Effective mass along ∇x from the ground state's density, in a centred rectangular lattice with plane group c2mm

In the infinite continuum, H = −∇² + (∇²√ρ)/√ρ has ground state √ρ, where

ρ = 1 − 0.8 C₁ + 0.3 C₂
C₁ = cos x cos y
C₂ = cos 2y

The coordinates are the phases of the reciprocal basis vectors, in which ∇² = ∂x² + 2∂y². For small k along ∇x the lowest band is φ|k|². Bound φ = m/m*, which is also a mean-field condensate's superfluid fraction at this density.

Bounds are rounded outwards (lower ones down, upper ones up). Percentages come from the printed numbers.

For periodic u, the state √ρ exp(iκ(x + u)) has energy κ²J, where J = ⟨ρ|∇(x + u)|²⟩ is a mean over the cell. The best u is exact to order κ², so φ = min J. Subdivision and a term-by-term estimate prove 0.43 ≤ ρ ≤ 2.1, so φ ≥ 0.43. By Cauchy–Schwarz, any conserved current also gives a lower bound. A uniform one gives φ ≥ 1/⟨1/ρ⟩ ≥ 0.82, and straight streamlines (Leggett) the mean of each line's harmonic mean, φ ≥ 0.84. At fixed x, ρ averages to 1, so no u(x) improves on φ ≤ 1.

Any u has a residual r = ∇·ρ∇(x + u), and correcting it would lower J by exactly ⟨r (−∇·ρ∇)⁻¹ r⟩. Replacing ρ there by its extremes puts the minimum between J − R/0.43 and J − R/2.1, where R = ⟨r (−∇²)⁻¹ r⟩. These four waves are needed, with −∇²f = tf:

wave | t | mean square
f₁ = sin x cos y | 3 | 1/4
f₂ = sin 2x | 4 | 1/2
f₃ = sin 2x cos 2y | 12 | 1/4
f₄ = sin x cos 3y | 19 | 1/4

∇x·∇C₁ = −f₁ and ∇x·∇C₂ = 0. So u = 0 has r = 0.8 f₁ and R = 0.8²×(1/4)/3 ≈ 0.05333, giving 0.875 ≤ φ ≤ 0.975. Next vary u in f₁.

−∇·(C₁∇f₁) = (1/2) f₂ + (3/2) f₃
−∇·(C₂∇f₁) = −(1/2) f₁ + (7/2) f₄

With coefficient c₁, J = 1 − 0.4 c₁ + 0.7125 c₁². Near its minimum, u = 0.28 f₁ has J ≈ 0.94386 and
r = 0.002 f₁ + 0.112 f₂ + 0.336 f₃ − 0.294 f₄.
Then R ≈ 0.005058 (46.50% from f₃, 31.00% from f₂, 22.49% from f₄ and the rest from f₁), so 0.9320 ≤ φ ≤ 0.9415. The best u has the symmetry of ∇x·∇ρ, and all such waves up to a cutoff give:

symmetrized waves in u | J ≤ | φ ≥ | φ ≤ | width/(1 − φ) | time
1 with t ≤ 3 | 0.9439 | 0.9320 | 0.9415 | 16% | 5 ms
3 with t ≤ 11 | 0.9422 | 0.9342 | 0.9406 | 10% | 0.6 ms
7 with t ≤ 24 | 0.93901 | 0.93848 | 0.93890 | 0.69% | 0.6 ms
16 with t ≤ 51 | 0.938809 | 0.938776 | 0.938802 | 0.042% | 0.7 ms
36 with t ≤ 131 | 0.93879483 | 0.93879464 | 0.93879479 | 0.00025% | 0.9 ms

So 1.06519551 ≤ m*/m ≤ 1.06519569. Second order in ρ − 1 gives 1 − 0.05333, which is provably too high, by about 13% of 1 − φ. Along ∇y, φ lies in [0.8682, 0.8683], so that direction is heavier.

Changing the modulation gives:

ρ | second order | certified φ
1 − 0.4 C₁ + 0.15 C₂ | 0.9867 | [0.9860, 0.9861]
1 + 0.4 C₁ − 0.15 C₂ | 0.9867 | [0.9866, 0.9867]
1 + 0.3 C₂ | 1 | 1
1 − 0.8 C₁ | 0.9467 | [0.9420, 0.9421]